Bounds on the lowest ²Σ⁺ and ⁴Σ⁺ levels of LiHeH³⁺ (line with spacings R and 2R, R = 1.25 bohr)

Three electrons move in the continuum around fixed nuclei: H, He and Li lie on a line in that order, with spacings R and 2R, where R = 1.25. In atomic units Ĥ = h₁ + h₂ + h₃ + 1/r₁₂ + 1/r₁₃ + 1/r₂₃, with h = −∇²/2 − 1/r_H − 2/r_He − 3/r_Li. Energies omit the nuclear repulsion, 2/1.25 + 6/2.5 + 3/3.75 = 4.8. The point group is C∞v, of whose rotations about the z axis only multiples of 45° are used to sort the states. In each of the sectors ²Σ⁺ (totally symmetric) and ⁴Σ⁺, the levels are E₀ ≤ E₁ ≤ …, with each multiplet counted once. Enclose E₀.

Bounds are rounded outwards (lower ones and ρ down, upper ones up). Percentage gaps come from the printed numbers.

The simplest bound unites the centres. With the hydrogen-like g_A = −∇²/2 − 6/r_A, h = (1/6)g_H + (1/3)g_He + (1/2)g_Li, so dropping the repulsion and filling each g's shells gives at least −40.5 for doublets (1s² 2s) and −27 for quartets (1s 2s 2p). The states of h below −1 are counted by the eigenvalues above 1 of its Birman–Schwinger kernel. Expanding that in 1950 Sturmians, with a bound on the rest, shows that eigenvalue number 24 is at most 0.962, so there are only 23: 9×σ + 5×π + 2×δ. Gaussian orbitals |i⟩ approximate those, and 4×σ + 2×π more allow for correlation. Bounds on their residuals prove h ≥ Σ eᵢ|i⟩⟨i| − 1(1 − P), where P projects on all 31. These are the main ones used below, with their radius about the centre of charge, their mean inverse distance from each kind of centre (which shows where they sit) and their e:

orbital | √⟨r²⟩ | ⟨1/r_H⟩ | ⟨1/r_He⟩ | ⟨1/r_Li⟩ | e
1σ | 1.55 | 0.27 | 0.40 | 2.99 | −5.572
2σ | 1.36 | 0.83 | 2.01 | 0.41 | −4.001
3σ | 1.76 | 0.77 | 0.72 | 0.65 | −2.508
1π | 1.92 | 0.35 | 0.51 | 0.66 | −2.224
4σ | 2.4 | 0.83 | 0.85 | 0.46 | −2.048
5σ | 2.7 | 0.26 | 0.33 | 0.79 | −1.914
6σ | 2.7 | 0.52 | 0.48 | 0.46 | −1.482
1δ | 2.8 | 0.31 | 0.39 | 0.39 | −1.393

Without repulsion a configuration has its bare energy, the sum of its e. Bazley's projection restores part of the repulsion: by Cauchy–Schwarz, 1/r₁₂ is at least the operator that is (Q r₁₂ Q)⁻¹ on a set Q of orbital pairs and 0 elsewhere. One use of it is to split Ĥ into pairs, as half the sum of hᵢ + hⱼ + 2/rᵢⱼ. Each term is then above −8.790 (³Σ⁺) as a triplet and −8.798 (¹Σ⁺) as a singlet. That gives (3/4)(−8.790 − 8.798) ≥ −13.191 for doublets, which have on average 3/2 pairs of each kind, and (3/2)(−8.790) ≥ −13.185 for quartets, whose three pairs are all triplets. With the three projected repulsions kept together, a state with an electron outside P is only known to lie above the other two electrons' bound plus that electron's −1. That is a ceiling on the bounds, at −9.585 − 1 = −10.585 for doublets and −9.177 − 1 = −10.177 for quartets. With all pairs in Q, the sectors with the lowest bounds are:

sector | lowest configuration | bare | configurations | E₀ ≥
²Σ⁺ | (1σ)² 2σ | −5.572 − 5.572 − 4.001 = −15.145 | 1515 | −12.791
²Π | (1σ)² 1π | −5.572 − 5.572 − 2.224 = −13.368 | 1946 | −10.912
²Δ | (1σ)² 1δ | −5.572 − 5.572 − 1.393 = −12.537 | 1181 | ceiling
⁴Σ⁺ | 1σ 2σ 3σ | −5.572 − 4.001 − 2.508 = −12.081 | 614 | −10.642
⁴Π | 1σ 2σ 1π | −5.572 − 4.001 − 2.224 = −11.797 | 903 | −10.412
⁴Δ | 1σ 2σ 1δ | −5.572 − 4.001 − 1.393 = −10.966 | 529 | ceiling

The next bare energies in ²Σ⁺ are (1σ)² 3σ at −13.652, 1σ (2σ)² at −13.574 and (1σ)² 4σ at −13.192. The next bare energies in ⁴Σ⁺ are 1σ 2σ 4σ at −11.621, 1σ 2σ 5σ at −11.487 and 1σ 2σ 6σ at −11.055. With Q limited to pairs of the lowest orbitals (27 s in all), the ceiling and the first two levels' bounds are:

orbitals | ²Σ⁺ ceiling | E₀ ≥ | E₁ ≥ | ⁴Σ⁺ ceiling | E₀ ≥ | E₁ ≥
2 | −10.779 | −13.017 | −12.288 | −10.194 | −11.703 | −11.243
3 | −10.768 | −12.988 | −11.847 | −10.184 | −11.233 | −11.099
5 | −10.766 | −12.987 | −11.846 | −10.184 | −11.233 | −11.099
7 | −10.738 | −12.956 | −11.809 | −10.182 | −10.700 | −10.665
12 | −10.727 | −12.942 | −11.801 | −10.181 | −10.686 | −10.447
23 | −10.719 | −12.933 | −11.784 | −10.180 | −10.673 | −10.377
27 | −10.683 | −12.893 | −11.747 | −10.179 | −10.654 | −10.357
31 | −10.585 | −12.791 | −11.721 | −10.177 | −10.642 | −10.344

For a normalized ψ of K symmetrized correlated Gaussians, λ = ⟨Ĥ⟩ is an upper bound and r = (Ĥ − λ)ψ is the residual. If λ < ρ ≤ E₁, then (Ĥ − E₀)(Ĥ − ρ) ≥ 0, which gives Temple's E₀ ≥ λ − ‖r‖²/(ρ − λ). Even with half its kinetic energy, h is certified to stay above −11.9. So with T the electrons' kinetic energy and any s > 0, Ĥ + c ≥ (T + s)/2 for c = 35.7 + s/2. Dividing the product by Ĥ + c discounts the residual's short wavelengths, and gives the weighted bound E₀ ≥ λ − μ(ρ + c)/(ρ − λ) for a certified μ ≥ 2⟨r|(T + s)⁻¹|r⟩. Both norms are rounded up far enough to cover the rounding of λ.

²Σ⁺ has ρ = −11.721, s = 10 and c = 40.7:

K | λ | ‖r‖² | μ | Temple's bound | weighted bound | seconds
4 | −12.465 | 30.3 | 0.252 | −53.2 | −22.281 | 0.2
8 | −12.568 | 24.2 | 0.122 | −41.2 | −16.743 | 0.5
16 | −12.618 | 14.6 | 0.0331 | −28.9 | −13.688 | 1.0
32 | −12.632 | 7.40 | 0.00831 | −20.76 | −12.897 | 3.2
64 | −12.6358 | 4.40 | 0.00210 | −17.45 | −12.7024 | 9.6
128 | −12.6367 | 2.06 | 0.000444 | −14.89 | −12.6508 | 34
256 | −12.63690 | 0.990 | 7.66×10⁻⁵ | −13.72 | −12.63933 | 140

In the last row ρ − λ = 0.91590, so the weighted bound subtracts 7.66×10⁻⁵·28.979/0.91590 ≤ 0.00243.

⁴Σ⁺ has ρ = −10.344, s = 10 and c = 40.7:

K | λ | ‖r‖² | μ | Temple's bound | weighted bound | seconds
4 | −10.280 | 22.1 | 0.252 | no bound | no bound | 0.2
8 | −10.458 | 21.0 | 0.210 | −194.7 | −66.377 | 0.6
16 | −10.553 | 14.5 | 0.0814 | −80.0 | −22.376 | 1.2
32 | −10.600 | 9.82 | 0.0290 | −49.0 | −14.039 | 3.6
64 | −10.614 | 5.48 | 0.00909 | −31.0 | −11.636 | 10
128 | −10.618 | 2.78 | 0.00218 | −20.8 | −10.860 | 33
256 | −10.6195 | 1.63 | 0.000427 | −16.54 | −10.6666 | 130

In the last row ρ − λ = 0.2755, so the weighted bound subtracts 0.000427·30.356/0.2755 ≤ 0.0471.

Here are the lower bounds together. In brackets is each one's gap to the best upper bound, relative to the ionization energy (the ion's ground energy, from a separate trial function, less this level's upper bound: −9.445 + 12.636 = 3.191 for ²Σ⁺) and the mean electron repulsion (1.367 for ⁴Σ⁺).

method | ²Σ⁺ | ⁴Σ⁺
united centres | −40.5 (873%) | −27 (1198%)
bare | −15.145 (79%) | −12.081 (107%)
pairs | −13.191 (17%) | −13.185 (188%)
Bazley, 31 orbitals | −12.791 (4.8%) | −10.642 (1.6%)
Temple | −13.72 (34%) | −16.54 (433%)
weighted | −12.63933 (0.076%) | −10.6666 (3.4%)
E₀ ∈ | [−12.63933, −12.63690] | [−10.642, −10.6195]

⁴Σ⁺ − ²Σ⁺ is in [1.99490, 2.01983], and the first row whose bound on ⁴Σ⁺ proves that order is "bare". Adding 4.8 for the centres puts ²Σ⁺ above −7.840, at least 1.382 above separated ground-state Li⁺ + He⁺ + H⁺ (at most −(3 − 5/16)² − 2 ≤ −9.222, by a screened 1s² trial function). Adding 4.8 for the centres puts ⁴Σ⁺ above −5.842, at least 1.158 above separated ground-state Li²⁺ + He⁺ + H (−9/2 − 2 − 1/2 = −7). The lowest doublet is ²Σ⁺, as the same methods give ²Π ≥ −10.912 and at least −10.585 in every other sector. The lowest quartet is ⁴Σ⁺, as the same methods give ⁴Π ≥ −10.412 and at least −10.177 in every other sector. The last trial functions have these means, which are not bounds (Σ runs over the electrons or their pairs, and equivalent centres are averaged):

state | kinetic energy | r₁₂ | Σ1/rᵢⱼ | Σ1/r_H | Σ1/r_He | Σ1/r_Li
²Σ⁺ | 9.309 | 2.12 | 2.338 | 1.430 | 2.803 | 5.749
⁴Σ⁺ | 7.695 | 2.62 | 1.367 | 2.091 | 3.025 | 3.847